Density-matrix bounds for nitrogen trichloride (NCl₃) along its umbrella motion at N, (6e, 6o)

The model geometry is C3v, with these bond lengths in Å: each N–Cl 1.76. Angle: Cl1–N–Cl2 108°. The three bonds of N make equal angles θ with a plane through it, and are tilted rigidly, at fixed azimuths, to θ = 10°, 15°, 20°, 25°, 30° and 40°. At each point H is the Coulomb Hamiltonian of 6 electrons in the 6 natural orbitals of a ¹A′ CASSCF/def2-SVP solution, with 26 inner orbitals (16 a′, 10 a″) kept full. This finite model is defined by its integrals in double precision, and its lower bounds say nothing about the continuum.

Orbitals at 20° (Cs labels; main atomic weights):
1 (a′): σ(N–Cl1); N 2p 46%, Cl1 3p 35%
2 (a″): σ(N–Cl2, N–Cl3); Cl2/Cl3 3p 53%, N 2p 46%
3 (a′): σ(N–Cl); N 2p 52%, Cl 3p 37%
4 (a′): σ*(N–Cl); Cl 3p 53%, N 2s 19%
5 (a′): σ*(N–Cl1); N 2p 47%, Cl1 3p 29%
6 (a″): σ*(N–Cl2, N–Cl3); N 2p 47%, Cl2/Cl3 3p 44%

E(θ) is H's lowest singlet eigenvalue, in millihartree (mEh) from −1432.297 hartree. The correlation energy will mean its depth below the restricted Hartree–Fock solution of H that is reached from Φ, the closed-shell determinant of these orbitals with most weight in that state. How do the lower bounds hold up along this path, and do MP2 or coupled cluster fall below them?

Energy bounds are rounded outwards (lower ones down, upper ones up), and MP2, CCSD and CCSD(T) energies towards E. The bounds' gaps, and the percentages that follow, come from the printed numbers.

⟨H⟩ is linear in the one- and two-electron density matrices (the moments), so its minimum under conditions that every state obeys is a lower bound, here certified in interval arithmetic. The minimizing moments are called the optimum. With annihilators a, occupations n = a†a and their total N, ⟨B†B⟩ ≥ 0 for any linear combination B of monomials aa (D), a†a† (Q) or a†a (G). For aaa (T1) or a†aa (T2), the three-electron terms cancel in ⟨B†B + BB†⟩ ≥ 0. The moments are spin-invariant, and obey the sum rules ⟨X(N − 6)⟩ = ⟨XS_z⟩ = 0 for X = 1 or a†a.

Full CI gives the trial state Ψ (¹A′), which is numerically exact, so the gaps below are the lower bounds' own slack.
θ | natural occupations | weight of Φ | correlation energy | E ≤
10° | 1.96 1.96 1.95 0.06 0.04 0.04 | 0.93 | 101 | −87.364
15° | 1.96 1.96 1.95 0.06 0.04 0.04 | 0.93 | 103 | −99.108
20° | 1.95 1.95 1.95 0.06 0.04 0.04 | 0.93 | 105 | −104.667
25° | 1.95 1.95 1.95 0.05 0.04 0.04 | 0.93 | 106 | −99.507
30° | 1.95 1.95 1.95 0.05 0.05 0.05 | 0.93 | 107 | −77.401
40° | 1.96 1.95 1.95 0.05 0.05 0.05 | 0.93 | 112 | 66.875

Lower bounds, with each gap as a share of the correlation energy:
θ | DQ | DQG | DQG+T1 | DQG+T1+T2
10° | −508 (416%) | −94.39 (7.0%) | −89.50 (2.1%) | −87.823 (0.45%)
15° | −528 (416%) | −105.70 (6.4%) | −101.30 (2.1%) | −99.588 (0.47%)
20° | −541 (416%) | −110.92 (6.0%) | −106.90 (2.1%) | −105.166 (0.48%)
25° | −544 (419%) | −105.55 (5.7%) | −101.78 (2.1%) | −100.026 (0.49%)
30° | −534 (427%) | −83.35 (5.6%) | −79.75 (2.2%) | −77.948 (0.51%)
40° | −433 (446%) | 60.96 (5.3%) | 64.26 (2.3%) | 66.246 (0.56%)
mean seconds | 0.03 | 0.07 | 0.1 | 0.6

Next is the DQG optimum, uncertified. An eigenvalue is the least value of a condition's mean square over B with coefficients of norm 1 (– if above −10⁻⁵).
θ | DQG gap | largest difference from Ψ's occupations | T1 eigenvalue | T2 eigenvalue | gap closed by T1
10° | 7.026 | 0.0079 | −0.0074 | −0.010 | 70%
15° | 6.592 | 0.0076 | −0.0072 | −0.0096 | 67%
20° | 6.253 | 0.0073 | −0.0064 | −0.0087 | 64%
25° | 6.043 | 0.0070 | −0.0057 | −0.0083 | 62%
30° | 5.949 | 0.0065 | −0.0058 | −0.0083 | 61%
40° | 5.915 | 0.0064 | −0.0062 | −0.0087 | 56%

At 10°, where the DQG gap is largest in mEh, Ψ has the leading weights |222000⟩ 0.935, |121110⟩ 0.012, |211101⟩ 0.012 (digits are occupations of that point's natural orbitals, in order). The DQG optimum violates T1, for example on orbitals 1 [σ(N–Cl1)], 3 [σ(N–Cl)] and 5 [σ*(N–Cl1)]. Take B₁ = a₃↓a₃↑a₁↑ and B₂ = a₅↓a₅↑a₁↑ (braces are anticommutators).
rounded mean of | Ψ | DQG
{B₁†, B₁} = n₁↑n₃↑n₃↓ + (1−n₁↑)(1−n₃↑)(1−n₃↓) = 1 − n₁↑ − n₃↑ − n₃↓ + n₁↑n₃↑ + n₁↑n₃↓ + n₃↑n₃↓ | 0.9491 | 0.9529
{B₂†, B₂} = n₁↑n₅↑n₅↓ + (1−n₁↑)(1−n₅↑)(1−n₅↓) | 0.0035 | 0.0002
{B₁†, B₂} = [n₁↑ + (1−n₁↑)]a†₃↑a†₃↓a₅↓a₅↑ = a†₃↑a†₃↓a₅↓a₅↑ | −0.0245 | −0.0419
In the last column the cross term's size exceeds the Cauchy–Schwarz limit √(0.9529×0.0002) = 0.0138. For B = B₁ + 15B₂, ⟨B†B + BB†⟩ = 0.9529 + 225×0.0002 − 30×0.0419 = −0.2591, against 1.0016 in Ψ. Alone, this 2×2 block gives E ≥ −94.35, closing 0.6% of the gap.

That optimum also violates T2, for example on orbitals 3 [σ(N–Cl)], 4 [σ*(N–Cl)] and 5 [σ*(N–Cl1)]. Take B₁ = a†₃↓a₅↑a₄↑ and B₂ = a†₅↓a₄↑a₃↑.
rounded mean of | Ψ | DQG
{B₁†, B₁} = (1−n₃↓)n₄↑n₅↑ + n₃↓(1−n₄↑)(1−n₅↑) = n₃↓ − n₃↓n₄↑ − n₃↓n₅↑ + n₄↑n₅↑ | 0.9484 | 0.9545
{B₂†, B₂} = n₃↑n₄↑(1−n₅↓) + (1−n₃↑)(1−n₄↑)n₅↓ | 0.0063 | 0.0002
{B₁†, B₂} = [n₄↑ + (1−n₄↑)]a†₅↑a†₅↓a₃↓a₃↑ = a†₅↑a†₅↓a₃↓a₃↑ | −0.0245 | −0.0419
In the last column the cross term's size exceeds the Cauchy–Schwarz limit √(0.9545×0.0002) = 0.0138. For B = B₁ + 15B₂, ⟨B†B + BB†⟩ = 0.9545 + 225×0.0002 − 30×0.0419 = −0.2575, against 1.6309 in Ψ. Alone, this 2×2 block gives E ≥ −94.35, closing 0.6% of the gap.

At 20°, Ψ has the leading weights |222000⟩ 0.932, |121110⟩ 0.012, |211101⟩ 0.012. The DQG optimum violates T1, for example on orbitals 1 [σ(N–Cl1)], 4 [σ*(N–Cl)] and 5 [σ*(N–Cl1)]. Take B₁ = a₄↓a₄↑a₁↑ and B₂ = a₅↓a₅↑a₁↑.
rounded mean of | Ψ | DQG
{B₁†, B₁} = n₁↑n₄↑n₄↓ + (1−n₁↑)(1−n₄↑)(1−n₄↓) = 1 − n₁↑ − n₄↑ − n₄↓ + n₁↑n₄↑ + n₁↑n₄↓ + n₄↑n₄↓ | 0.0242 | 0.0252
{B₂†, B₂} = n₁↑n₅↑n₅↓ + (1−n₁↑)(1−n₅↑)(1−n₅↓) | 0.0033 | −0.0002
{B₁†, B₂} = [n₁↑ + (1−n₁↑)]a†₄↑a†₄↓a₅↓a₅↑ = a†₄↑a†₄↓a₅↓a₅↑ | 0.0062 | 0.0071
The last column's −0.0002 for B₂ is already impossible, and the cross term makes it worse. For B = B₁ − 3B₂, ⟨B†B + BB†⟩ = 0.0252 − 9×0.0002 − 6×0.0071 = −0.0192, against 0.0167 in Ψ. Alone, this 2×2 block gives E ≥ −110.87, closing 0.8% of the gap.

That optimum also violates T2, for example on orbitals 3 [σ(N–Cl)], 4 [σ*(N–Cl)] and 5 [σ*(N–Cl1)]. Take B₁ = a†₄↓a₅↑a₃↑ and B₂ = a†₅↓a₄↑a₃↑.
rounded mean of | Ψ | DQG
{B₁†, B₁} = n₃↑(1−n₄↓)n₅↑ + (1−n₃↑)n₄↓(1−n₅↑) = n₄↓ − n₃↑n₄↓ + n₃↑n₅↑ − n₄↓n₅↑ | 0.0243 | 0.0285
{B₂†, B₂} = n₃↑n₄↑(1−n₅↓) + (1−n₃↑)(1−n₄↑)n₅↓ | 0.0058 | 0.0002
{B₁†, B₂} = −[n₃↑ + (1−n₃↑)]a†₅↑a†₅↓a₄↓a₄↑ = −a†₅↑a†₅↓a₄↓a₄↑ | −0.0062 | −0.0071
In the last column the cross term's size exceeds the Cauchy–Schwarz limit √(0.0285×0.0002) = 0.0024. For B = B₁ + 3B₂, ⟨B†B + BB†⟩ = 0.0285 + 9×0.0002 − 6×0.0071 = −0.0123, against 0.0393 in Ψ. Alone, this 2×2 block gives E ≥ −110.88, closing 0.6% of the gap.

At 40°, Ψ has the leading weights |222000⟩ 0.927, |112101⟩ 0.012, |121011⟩ 0.012. The DQG optimum violates T1, for example on orbitals 1 [σ(N–Cl)], 2 [σ(N–Cl1)], 4 [σ*(N–Cl1)] and 6 [σ*(N–Cl)]. Take B₁ = a₄↑a₂↓a₁↑ and B₂ = a₆↑a₁↓a₁↑.
rounded mean of | Ψ | DQG
{B₁†, B₁} = n₁↑n₂↓n₄↑ + (1−n₁↑)(1−n₂↓)(1−n₄↑) = 1 − n₁↑ − n₂↓ − n₄↑ + n₁↑n₂↓ + n₁↑n₄↑ + n₂↓n₄↑ | 0.0138 | 0.0127
{B₂†, B₂} = n₁↑n₁↓n₆↑ + (1−n₁↑)(1−n₁↓)(1−n₆↑) | 0.0042 | −0.0005
{B₁†, B₂} = [n₁↑ + (1−n₁↑)]a†₂↓a†₄↑a₆↑a₁↓ = a†₂↓a†₄↑a₆↑a₁↓ | 0.0039 | 0.0051
The last column's −0.0005 for B₂ is already impossible, and the cross term makes it worse. For B = B₁ − 2B₂, ⟨B†B + BB†⟩ = 0.0127 − 4×0.0005 − 4×0.0051 = −0.0097, against 0.0150 in Ψ. Alone, this 2×2 block gives E ≥ 61.01, closing 0.8% of the gap.

MP2, CCSD (iterated from the CISD amplitudes) and CCSD(T) are floating-point values for the same H, on the restricted Hartree–Fock solution that Φ relaxes to.
θ | HOMO–LUMO gap (hartree) | MP2 | CCSD | CCSD(T)
10° | 0.84 | −70.9 | −86.16 | −86.81
15° | 0.84 | −83.0 | −97.91 | −98.54
20° | 0.85 | −89.1 | −103.45 | −104.08
25° | 0.86 | −84.5 | −98.26 | −98.90
30° | 0.87 | −63.0 | −76.09 | −76.75
40° | 0.86 | 79.0 | 68.37 | 67.71
All the values shown lie above the upper bounds, and so above E.

One point's lower bound and another's upper bound enclose E(10°) − E(20°), which the trial energies put at 17.303.
conditions | at least | at most | width over that
DQG | −94.39 − (−104.667) = 10.277 | −87.364 − (−110.92) = 23.556 | 77%
DQG+T1 | −89.50 − (−104.667) = 15.167 | −87.364 − (−106.90) = 19.536 | 25%
DQG+T1+T2 | −87.823 − (−104.667) = 16.844 | −87.364 − (−105.166) = 17.802 | 5.5%
DQG+T1 proves that 20° is the lowest of these points in this orbital space, whereas DQG cannot rule out 15° or 25°.